Solvable potentials from below for a well between two plateaus

(a) A particle on the line has H = −d²/dx² + V with V = 8 tanh⁴x − (1/4) tanh x (ħ²/2m = 1). E₀ < E₁ < … are its levels. Bound the first levels from below, each by its own solvable potential, and enclose the spacing E₁ − E₀.
(b) As in (a), with V = 8 tanh⁴x − 2 tanh x.

Bounds are rounded outwards (lower ones down, upper ones up). Percentages and bounds on E₁ − E₀ come from the rounded numbers as printed.

(a) Put t = tanh x ∈ (−1, 1), so that t′ = 1 − t² and V = 8t⁴ − t/4, which tends to 33/4 on the left and 31/4 on the right.

By the min–max principle, V ≥ V₀ + C everywhere puts each level at least C above the matching level of V₀. The best V₀ can differ for each n.

Level n = 0. The Rosen–Morse potential V₀ = 28t²/9 − 2t/9 has levels eₙ = 28/9 − (4/3 − n)² − (1/81)/(4/3 − n)² while 4/3 − n > 1/3, and a continuum from 26/9. Since
  V − V₀ + 1/3 = 8t⁴ − 28t²/9 − t/36 + 1/3 = 8(t² − 1/5)² + (4/45)(t − 5/32)² + 643/57600 ≥ 0
min–max gives E₀ ≥ 191/144 − 1/3 = 143/144.

Level n = 1. The Rosen–Morse potential V₀ = 35t²/4 − t/4 has levels eₙ = 35/4 − (5/2 − n)² − (1/64)/(5/2 − n)² while 5/2 − n > √2/4, and a continuum from 17/2. Since
  V − V₀ + 12/5 = 8t⁴ − 35t²/4 + 12/5 = 8(t² − 35/64)² + 19/2560 ≥ 0
min–max gives E₁ ≥ 935/144 − 12/5 = 2947/720.

Level n = 2. The Rosen–Morse potential V₀ = 12t² − 3t/10 has levels eₙ = 12 − (3 − n)² − (9/400)/(3 − n)² while 3 − n > √15/10, and a continuum from 117/10. Since
  V − V₀ + 91/20 = 8t⁴ − 12t² + t/20 + 91/20 = 8(t² − 3/4)² + (1/20)(t + 1) ≥ 0
min–max gives E₂ ≥ 4391/400 − 91/20 = 2571/400.

Upper bounds. The eigenvalues of H on any two-dimensional subspace, its Ritz values, lie above E₀ and E₁ in turn. Take φ = (sech x)^(3/2) and the orthogonal χ = tφ. Matrix elements are taken as (g, Hh) = ∫(g′h′ + Vgh). Averaging over the normalized φ², (n + 3)⟨tⁿ⁺¹⟩ = n⟨tⁿ⁻¹⟩, so ⟨t⟩ = 0, ⟨t²⟩ = 1/4, ⟨t³⟩ = 0, ⟨t⁴⟩ = 1/8, ⟨t⁵⟩ = 0 and ⟨t⁶⟩ = 5/64. Then
  (φ, Hφ) = ⟨8t⁴ + 9t²/4 − t/4⟩ = 1 + 9/16 = 25/16
  (φ, Hχ) = ⟨8t⁵ + 15t³/4 − t²/4 − 3t/2⟩ = −1/16
  (χ, Hχ) = ⟨8t⁶ + 25t⁴/4 − t³/4 − 5t² + 1⟩ = 5/8 + 25/32 − 5/4 + 1 = 37/32
  ‖χ‖² = ⟨t²⟩ = 1/4
The Ritz values solve (E − 25/16)(E − 37/8) = 1/64, so E₀ ≤ 99/32 − √((49/32)² + 1/64) = 99/32 − √2417/32 < 1.56 and E₁ ≤ 99/32 + √((49/32)² + 1/64) = 99/32 + √2417/32 < 4.64.

So 0.99 ≤ E₀ ≤ 1.56 and 4.09 ≤ E₁ ≤ 4.64, which gives 2.53 ≤ E₁ − E₀ ≤ 3.65. Numerically (not certified) the levels are 1.468, 4.600 and 7.097, so the lower bounds 0.99, 4.09 and 6.42 miss by 15%, 16% and 22% of the first spacing.

(b) Put t = tanh x ∈ (−1, 1), so that t′ = 1 − t² and V = 8t⁴ − 2t, which tends to 10 on the left and 6 on the right.

Level n = 0. The Rosen–Morse potential V₀ = 6t² − 2t has levels eₙ = 6 − (2 − n)² − 1/(2 − n)² while 2 − n > 1, and a continuum from 4. Since
  V − V₀ + 9/8 = 8t⁴ − 6t² + 9/8 = 8(t² − 3/8)² ≥ 0
min–max gives E₀ ≥ 7/4 − 9/8 = 5/8.

Level n = 1. The Rosen–Morse potential V₀ = 234t²/25 − 52t/25 has levels eₙ = 234/25 − (13/5 − n)² − (676/625)/(13/5 − n)² while 13/5 − n > √26/5, and a continuum from 182/25. Since
  V − V₀ + 17/6 = 8t⁴ − 234t²/25 + 2t/25 + 17/6 = 8(t² − 7/12)² + (t + 1)(8/75 − 2t/75) + 1/225 ≥ 0
min–max gives E₁ ≥ 2551/400 − 17/6 = 4253/1200.

Upper bounds. Take φ = e^(x/2) (sech x)^(3/2) and the orthogonal χ = (t − 1/3)φ. Averaging over the normalized φ², (n + 3)⟨tⁿ⁺¹⟩ = n⟨tⁿ⁻¹⟩ + ⟨tⁿ⟩, so ⟨t⟩ = 1/3, ⟨t²⟩ = 1/3, ⟨t³⟩ = 1/5, ⟨t⁴⟩ = 1/5, ⟨t⁵⟩ = 1/7 and ⟨t⁶⟩ = 1/7. Then
  (φ, Hφ) = ⟨8t⁴ + 9t²/4 − 7t/2 + 1/4⟩ = 8/5 + 3/4 − 7/6 + 1/4 = 43/30
  (φ, Hχ) = ⟨8t⁵ − 8t⁴/3 + 15t³/4 − 19t²/4 − t/12 + 5/12⟩ = 8/7 − 8/15 + 3/4 − 19/12 − 1/36 + 5/12 = 52/315
  (χ, Hχ) = ⟨8t⁶ − 16t⁵/3 + 257t⁴/36 − 7t³ − 11t²/6 + 13t/9 + 25/36⟩ = 8/7 − 16/21 + 257/180 − 7/5 − 11/18 + 13/27 + 25/36 = 184/189
  ‖χ‖² = ⟨t² − 2t/3 + 1/9⟩ = 1/3 − 2/9 + 1/9 = 2/9
The Ritz values solve (E − 43/30)(E − 92/21) = 1352/11025, so E₀ ≤ 407/140 − √((619/420)² + 1352/11025) < 1.40 and E₁ ≤ 407/140 + √((619/420)² + 1352/11025) < 4.43.

So 0.62 ≤ E₀ ≤ 1.40 and 3.54 ≤ E₁ ≤ 4.43, which gives 2.14 ≤ E₁ − E₀ ≤ 3.81. Numerically (not certified) the levels are 1.224 and 4.390, so the lower bounds 0.62 and 3.54 miss by 19% and 27% of the first spacing.